Rydberg blockade on a 21-site patch of the kagome lattice, at detuning Δ = 4

21 atoms sit on a triangular grid of spacing 1 (dots are empty):
   .   1   2   .   .
 .   3   .   4   .
   5   6   7   8   9
10   .  11   .  12
  13  14  15  16  17
 .  18   .  19   .
   .  20  21   .   .
A radius of 1.3 blockades 32 pairs. No such pair may be doubly excited. In units of half the Rabi frequency, H = −Σ σˣᵢ − Δk on the allowed configurations, where k counts excited atoms and Δ = 4. Bound the lowest energy E₀.

Bounds, including those on Hψ/ψ, ⟨k⟩ and the cliques' levels, are rounded outwards (lower ones down, upper ones up) unless marked ≈. Widths come from the printed bounds.

Keeping the blockade only inside the cliques {1,3}, {2,4}, {5,10}, {6,7,11}, {8,9,12}, {13,14,18}, {15,16,19}, {17}, {20,21} enlarges the space, which can only lower the energy. Each clique is then a superatom whose drive grows as √size, with lowest level −(4 + √(16 + 4×3))/2 > −4.646, −(4 + √(16 + 4×2))/2 > −4.45 and −(4 + √(16 + 4×1))/2 > −4.237, so E₀ ≥ −4×4.646 − 4×4.45 − 4.237 = −40.621.

Off-diagonal elements are ≤ 0, so E₀ ≥ min Hψ/ψ for any ψ > 0 (Barta). The N(k) configurations with k excitations leave at most F(k) atoms free to be excited. Take ψ = 1.9ᵏ. Then Hψ/ψ (last column) is lowest for an excited set that leaves the most free:
k | N | such a set | its free atoms | F | −k/1.9 − 4k − 1.9F ≥
0 | 1 | {} | {1…21} | 21 | −39.9
1 | 21 | {1} | {4…21} | 18 | −38.73
2 | 178 | {9,17} | {1…7,10,11,13,14,15,18,19,20,21} | 16 | −39.46
3 | 787 | {1,4,9} | {5,6,10,11,13…21} | 13 | −38.28
4 | 1958 | {1,4,9,17} | {5,6,10,11,13,14,15,18,19,20,21} | 11 | −39.01
5 | 2759 | {1,4,5,9,17} | {11,13,14,15,18,19,20,21} | 8 | −37.84
6 | 2110 | {1,4,6,9,10,17} | {14,15,18,19,20,21} | 6 | −38.56
7 | 794 | {1,4,5,9,11,13,17} | {19,20,21} | 3 | −37.39
8 | 122 | {1,4,5,9,11,13,17,19} | {20} | 1 | −38.12
9 | 5 | {1,4,5,9,11,13,17,19,20} | {} | 0 | −40.74
So this ψ gives E₀ ≥ −40.74. From above, ψ = 9.3ᵏ weights the rows by N×86.49ᵏ, mostly k = 7 (1.6%), k = 8 (21.6%) and k = 9 (76.7%). The unrounded weights give ⟨k⟩ ≥ 8.749, so E₀ ≤ −(4 + 2/9.3)⟨k⟩ ≤ −36.87.

Now let ψ be any function of k. Barta gives E₀ ≥ −38.71 if every ratio r(k) = ψ(k+1)/ψ(k) has F(k)r(k) ≤ 38.71 − 4k − k/r(k−1). Rounding each down:
  r(0) = 38.71/21 → 1.843
  r(1) = (38.71 − 4 − 1/1.843)/18 → 1.898
  r(2) = (38.71 − 8 − 2/1.898)/16 → 1.853
  r(3) = (38.71 − 12 − 3/1.853)/13 → 1.93
  r(4) = (38.71 − 16 − 4/1.93)/11 → 1.876
  r(5) = (38.71 − 20 − 5/1.876)/8 → 2.005
  r(6) = (38.71 − 24 − 6/2.005)/6 → 1.952
  r(7) = (38.71 − 28 − 7/1.952)/3 → 2.374
  r(8) = (38.71 − 32 − 8/2.374)/1 → 3.34
and finally 38.71 − 36 − 9/3.34 ≈ 0.015 ≥ 0. This is a tridiagonal eigenproblem with squared off-diagonals (k+1)F(k) = 21, 36, 48, 52, 55, 48, 42, 24, 9. Rayleigh's upper bound replaces F(k) by its mean (k+1)N(k+1)/N(k), giving 21, 2²×178/21 ≈ 33.9, 3²×787/178 ≈ 39.8, 4²×1958/787 ≈ 39.8, 5²×2759/1958 ≈ 35.2, 6²×2110/2759 ≈ 27.5, 7²×794/2110 ≈ 18.4, 8²×122/794 ≈ 9.83, 9²×5/122 ≈ 3.32.

Or each excited atom brings its own factor:
atoms | neighbours | factor | true occupation ≈
1, 20 | 1: {2,3} | 2.28 | 0.57
2, 21 | 2: {1,4} | 1.96 | 0.38
9, 17 | 9: {8,12} | 3.76 | 0.95
10 | 10: {5,13} | 2.47 | 0.87
3, 18 | 3: {1,5,6} | 1.96 | 0.38
4, 19 | 4: {2,7,8} | 2.28 | 0.57
5, 13 | 5: {3,6,10} | 1.72 | 0.07
6, 14 | 6: {3,5,7,11} | 1.5 | 0.50
7, 15 | 7: {4,6,8,11} | 1.93 | 0.38
8, 16 | 8: {4,7,9,12} | 0.4 | 0.0002
11 | 11: {6,7,14,15} | 1.75 | 0.07
12 | 12: {8,9,16,17} | 0.22 | 0.0001
Of the 8735 configurations, none is worse than the first of these three:
  {1,4,6,10,12,14,19,20} excited, none free: −32 − 4/2.28 − 2/1.5 − 1/2.47 − 1/0.22 ≥ −40.039
  {1,4,5,11,12,13,19,20} excited, none free: −32 − 4/2.28 − 2/1.72 − 1/1.75 − 1/0.22 ≥ −40.035
  {2,3,7,10,12,14,19,20} excited, none free: −32 − 2/1.96 − 1/1.93 − 1/2.47 − 1/0.22 − 1/1.5 − 2/2.28 ≥ −40.033
So E₀ ≥ −40.039, against −40.74 with one factor.

Barta's and Rayleigh's bounds, each optimized separately, with parameters counted after symmetry and widths relative to the 2.1407 that driving provably gains below −36:
  ψ(k), from the two tridiagonal eigenvalues (9 parameters): [−38.7028, −36.9284], 83%
  a factor per excited atom (12 parameters, 0.2 s): [−40.0187, −38.1322], 88%
  × a function of k (20 parameters, 0.3 s): [−38.7028, −38.1323], 27%
  × a factor per free atom (31 parameters, 2 s): [−38.2307, −38.1326], 4.6%
  × pair factors at distance 2 in the blockade graph (47 parameters, 3 s): [−38.2287, −38.1327], 4.5%
  eigenvector (all 8735 configurations): [−38.1408, −38.1407]

With 47 parameters, the ψ found by minimizing ⟨H⟩ has min Hψ/ψ ≈ −51.11, while Barta's best ψ has ⟨H⟩ ≈ −37.59.

Eigenvectors also give E₀ ≥ −36.0213 at Δ = 3.75 and −40.2743 at 4.25. By concavity in Δ, the ground state's ⟨k⟩ lies between 4(38.1407 − 36.0213) = 8.4776 and 4(40.2743 − 38.1407) = 8.5344. So a measurement finds one of the 5 maximum independent sets with probability ≥ ⟨k⟩ − 8 ≥ 0.4776 (numerically 0.61).